Klein–Gordon levels of a spinless particle in a Woods–Saxon well, from both sides

In the continuum in two dimensions (ħ = c = 1, unit mass), (E − V)²ψ = (1 − ∇²)ψ with V = −0.8/(1 + e^(r − 6)). Bound the lowest positive E for m = 0, |m| = 1 and |m| = 2. Errors are relative to the binding energy 1 − E.

Bounds are rounded outwards (lower ones down, upper ones up). Errors come from the printed numbers.

In each sector, and for any φ(r), completing a square gives 1 − ∇² ≥ M = 1 + φ′ + (2|m| + 1)φ/r − φ². A solution needs (E − V)² ≥ M somewhere, and V ≤ 0, so E ≥ inf L with L = V + √M. From above, a trial energy E < 1 is at or above the level once ⟨(E − V)²⟩ ≥ 1 + ⟨p²⟩ in some state, so any reduced radial function u gives E ≤ ⟨V⟩ + √(1 + ⟨p²⟩ − ⟨V²⟩ + ⟨V⟩²). From a simple start, and with coefficients from convex optimization, each step adds the term that does best and can be rounded and proved in interval arithmetic, with near ties going to the shorter formula. A few of the others, picked by rank, are compared with it, using unrounded and uncertified optima. The tables give L at a few radii, the lower bound's error, and the time to round and prove it. Errors are measured from the middle of a validated node count's interval.

Take m = 0.
1. With φ = 0.2, M = 0.2/r + 0.96 and L ≥ 0.242, tightest at r ≈ 2.3.
2. Adding r/√(100 + r²) removes 65% of the error. That gain would be 97% as large with r/(100 + r²) and 31% with 1/(1 + r). The constant drops out. With φ = 0.95r/√(100 + r²), M = 1 + 1.9/√(100 + r²) − 0.9025r²/(100 + r²) − 0.95r²/(100 + r²)^(3/2) and L ≥ 0.284, tightest at r ≈ 2.5.
A node count gives 0.306163 < E < 0.306164.
step | L(0.3) | L(1.1) | L(2.3) | L(3.7) | L(6) | error | time
1 | 0.478 | 0.274 | 0.243 | 0.280 | 0.597 | 9.2% | 30 ms
2 | 0.293 | 0.291 | 0.285 | 0.302 | 0.550 | 3.2% | 70 ms
u = √r e^(−0.39r) has ⟨p²⟩ = 0.1521, ⟨V⟩ ≈ −0.7261 and ⟨V²⟩ ≈ 0.5481, so the root is about 1.0636 and E ≤ 0.338 (4.6%). u = √r e^(−0.0655r²) has ⟨p²⟩ = 0.131, ⟨V⟩ ≈ −0.754381 and ⟨V²⟩ ≈ 0.574443, so the root is about 1.060965 and E ≤ 0.30659 (0.061%). The Schrödinger level, near 0.31028 with its rest mass, is too high by about 0.59%.

Take |m| = 1.
1. With φ = 0.4, M = 1.2/r + 0.84 and L ≥ 0.347, tightest at r ≈ 3.3.
2. Adding r/(100 + r²) removes 58% of the error. That gain would be 90% as large with r e^(−0.5r). The constant drops out. With φ = 15r/(100 + r²), M = 1 + 60/(100 + r²) − 255r²/(100 + r²)² and L ≥ 0.394, tightest at r ≈ 3.7.
3. Adding r/(25 + r²) removes 57% of the error. That gain would be 56% as large with r/√(4 + r²). With φ = 26r/(100 + r²) − 3.5r/(25 + r²), M = 1 − 14/(25 + r²) + 104/(100 + r²) − 5.25r²/(25 + r²)² + 182r²/((100 + r²)(25 + r²)) − 728r²/(100 + r²)² and L ≥ 0.413, tightest at r ≈ 3.7.
A node count gives 0.427569 < E < 0.427570.
step | L(1) | L(2.1) | L(3.3) | L(4.5) | L(6) | error | time
1 | 0.634 | 0.404 | 0.347 | 0.398 | 0.620 | 14% | 30 ms
2 | 0.458 | 0.429 | 0.397 | 0.415 | 0.572 | 5.9% | 60 ms
3 | 0.422 | 0.424 | 0.415 | 0.424 | 0.526 | 2.5% | 0.1 s
u = r^(3/2) e^(−0.56r) has ⟨p²⟩ = 0.3136, ⟨V⟩ ≈ −0.6715 and ⟨V²⟩ ≈ 0.4824, so the root is about 1.1323 and E ≤ 0.461 (5.8%). u = r^(3/2) e^(−0.0754r²) has ⟨p²⟩ = 0.3016, ⟨V⟩ ≈ −0.707804 and ⟨V²⟩ ≈ 0.512463, so the root is about 1.135836 and E ≤ 0.42804 (0.082%).

Take |m| = 2.
1. With φ = 0.6, M = 3/r + 0.64 and L ≥ 0.474, tightest at r ≈ 3.9.
2. Adding r e^(−r) removes 38% of the error. That gain would be 87% as large with r/√(25 + r²). With φ = 0.8 − 1.7r e^(−r), M = 4/r + 0.36 − 10.2e^(−r) + 4.42r e^(−r) − 2.89r²e^(−2r) and L ≥ 0.506, tightest at r ≈ 4.4.
3. Adding e^(−r) removes 36% of the error. That gain would be 90% as large with r e^(−2r). With φ = 0.85 − 4r e^(−r) + 4.5e^(−r), M = 4.25/r + 0.2775 + 22.5e^(−r)/r − 36.15e^(−r) + 10.8r e^(−r) − 20.25e^(−2r) + 36r e^(−2r) − 16r²e^(−2r) and L ≥ 0.525, tightest at r ≈ 1.9, 4.4 and ∞.
A node count gives 0.558869 < E < 0.558870.
step | L(2) | L(2.8) | L(3.9) | L(5.1) | L(7) | error | time
1 | 0.677 | 0.540 | 0.474 | 0.539 | 0.819 | 19% | 30 ms
2 | 0.616 | 0.587 | 0.516 | 0.534 | 0.760 | 12% | 70 ms
3 | 0.530 | 0.557 | 0.534 | 0.546 | 0.746 | 7.7% | 0.1 s
u = r^(5/2) e^(−0.71r) has ⟨p²⟩ = 0.5041, ⟨V⟩ ≈ −0.6208 and ⟨V²⟩ ≈ 0.4241, so the root is about 1.2105 and E ≤ 0.590 (7.1%). u = r^(5/2) e^(−0.0836r²) has ⟨p²⟩ = 0.5016, ⟨V⟩ ≈ −0.658991 and ⟨V²⟩ ≈ 0.451622, so the root is about 1.218297 and E ≤ 0.55931 (0.10%).

Without the node counts, the best bounds above put the steps from one of these levels to the next between 0.106 and 0.145, and between 0.096 and 0.147.